Grand potential of free fermions on a three-dimensional net with coordination 5 and 6 at T = 1/4

The infinite net has sites A, B, C and D in each cell (r₁,r₂,r₃). The bonds are A–A(0,1,0), A–A(0,0,1), A–C, A–D(1,−1,0), B–B(0,0,1), B–C, B–C(0,−1,0), B–D, C–C(0,1,0), D–D(0,1,0), D–D(0,0,1) and their translates, where a bare letter means cell 0. Spinless fermions hop with the one-particle matrix h, whose elements are −1 on every bond, with site energies −1 on A, B, C and 1 on D measured from the chemical potential. With Boltzmann's constant 1, bound W = −1/4 − T ln 2 − Ω, where Ω is the grand potential per site.

Bounds are rounded outwards (lower ones down, upper ones up), and the gaps between them come from the printed numbers.

Over h's eigenvalues ε, Ω = ⟨ε⟩/2 − T⟨ln 2cosh(ε/2T)⟩. So W is the mean of g(x) = (1/4) ln cosh(2√x) over the spectrum of x = h². As a sum of T ln(1 + x/ν²) over Matsubara frequencies ν, g has derivatives of alternating sign. The largest absolute row sum of h is 7, so x ≤ 49.

Summing the squares in a row of hᵏ gives the diagonal of h²ᵏ.
At A, h²: 7×1² = 7; h⁴: 7² + 15×2² + 9×1² = 118; h⁶: 2×18² + 3×17² + 16² + 15² + 2×7² + 8×6² + 2×5² + 26×3² + 8×2² + 11×1² = 2709.
At B, h²: 6×1² = 6; h⁴: 6² + 2×3² + 4×2² + 15×1² = 85; h⁶: 16² + 2×15² + 3×13² + 2×6² + 4×5² + 4×4² + 10×3² + 12×2² + 20×1² = 1607.
At C, h²: 6×1² = 6; h⁴: 6² + 4×3² + 3×2² + 13×1² = 97; h⁶: 20² + 2×16² + 3×15² + 2×7² + 4×5² + 4×4² + 14×3² + 8×2² + 22×1² = 2029.
At D, h²: 7×1² = 7; h⁴: 7² + 14×2² + 9×1² = 114; h⁶: 2×18² + 2×17² + 16² + 15² + 13² + 8×6² + 26×3² + 8×2² + 11×1² = 2441.

For k = 0, 1, …, the moments mₖ = ⟨xᵏ⟩ begin 1, 13/2, 207/2, 4393/2, 107667/2, 2881633/2, 81869775/2, 2428272573/2. The means of (49 − x)xᵏ begin 85/2, 215, 2875, 53795, 1197025, 29665121.

A Gauss, Radau or Lobatto rule replaces the spectrum by a few weighted nodes with the same moments up to order K, fixing none, one or both ends of x's range as nodes. The others are the roots of a polynomial that is orthogonal under the weight which vanishes at those ends. The rule integrates a Hermite interpolant of g, whose remainder has one sign, so rules with a node at 0 give lower bounds and the others upper bounds.
K = 1: Lobatto gives (85/98) g(0) + (13/98) g(49), so W ≥ 0.441.
   Gauss gives g(13/2), so W ≤ 1.102.
K = 2: Radau gives (245/414) g(0) + (169/414) g(207/13), so W ≥ 0.743.
   Radau gives 0.9672 g(86/17) + (49/1494) g(49) ≈ 0.9201 + 0.1091, so W ≤ 1.030.
K = 3: Lobatto gives 0.5392 g(0) + 0.4513 g(575/43) + 0.009498 g(49) ≈ 0 + 0.7469 + 0.0316, so W ≥ 0.778.
   Gauss, from the roots of 49x² − 1219x + 2852, gives 0.80225 g(2.6144) + 0.19775 g(22.263) ≈ 0.5099 + 0.4323, so W ≤ 0.943.
K = 4: Radau, from the roots of 713x² − 24516x + 149431, gives 0.4274 g(0) + 0.46657 g(7.9191) + 0.1060 g(26.47) ≈ 0 + 0.5756 + 0.2543, so W ≥ 0.829.
   Radau, from the roots of 6077x² − 133453x + 264024, gives 0.7602 g(2.199) + 0.23673 g(19.762) + 0.003072 g(49) ≈ 0.4324 + 0.4852 + 0.0102, so W ≤ 0.928.
K = 5: Lobatto, from the roots of 1158x² − 36035x + 192121, gives 0.39801 g(0) + 0.46670 g(6.8311) + 0.13423 g(24.287) + 0.0010605 g(49) ≈ 0 + 0.529 + 0.307 + 0.004, so W ≥ 0.840.
   Gauss, from the roots of 25549x³ − 1124139x² + 11465864x − 14298108, gives 0.6532 g(1.445) + 0.2860 g(13.19) + 0.06075 g(29.37) ≈ 0.281 + 0.470 + 0.154, so W ≤ 0.905.

Gaps are relative to the last row's midpoint, W ≈ 0.878, and some odd K are skipped.
K | W ≥ | W ≤ | gap/W
6 | 0.857 | 0.900 | 4.9%
7 | 0.861 | 0.891 | 3.4%
8 | 0.867 | 0.889 | 2.5%
10 | 0.872 | 0.883 | 1.3%
12 | 0.8750 | 0.8803 | 0.60%
14 | 0.8762 | 0.8790 | 0.32%
These rules and 14 exact moments took 0.6 s. The high-temperature series begins 13/4 − 69/2 + 35144/45 − 116212/5 ≈ −22493, with growing terms. Over a range of T, K = 8 gives:
T | W ≥ | W ≤
1 | 0.562139 | 0.562204
1/2 | 0.7479 | 0.7512
1/4 | 0.867 | 0.889
1/8 | 0.930 | 0.972
1/16 | 0.962 | 1.015

Now reverse the hopping's sign on the B–D and D–D(0,1,0) bonds.
At A, h²: 7×1² = 7; h⁴: 7² + 13×2² + 9×1² = 110; h⁶: 3×17² + 2×16² + 15² + 12² + 2×7² + 4×6² + 2×5² + 24×3² + 8×2² + 13×1² = 2301.
At B, h²: 6×1² = 6; h⁴: 6² + 2×3² + 4×2² + 15×1² = 85; h⁶: 16² + 2×15² + 3×13² + 4×5² + 6×4² + 10×3² + 12×2² + 20×1² = 1567.
At C, h²: 6×1² = 6; h⁴: 6² + 4×3² + 3×2² + 13×1² = 97; h⁶: 20² + 2×16² + 3×15² + 2×7² + 4×5² + 4×4² + 10×3² + 6×2² + 26×1² = 1989.
At D, h²: 7×1² = 7; h⁴: 7² + 12×2² + 9×1² = 106; h⁶: 2×18² + 3×15² + 13² + 12² + 4×6² + 20×3² + 10×2² + 17×1² = 2017.
The moments become 1, 13/2, 199/2, 3937/2, 89283/2, 2217613/2, …, first differing at m₂. With the same K for both models, it takes K = 14 to prove that this lowers Ω, by W ≥ 0.8796 against the old bound, W ≤ 0.8790.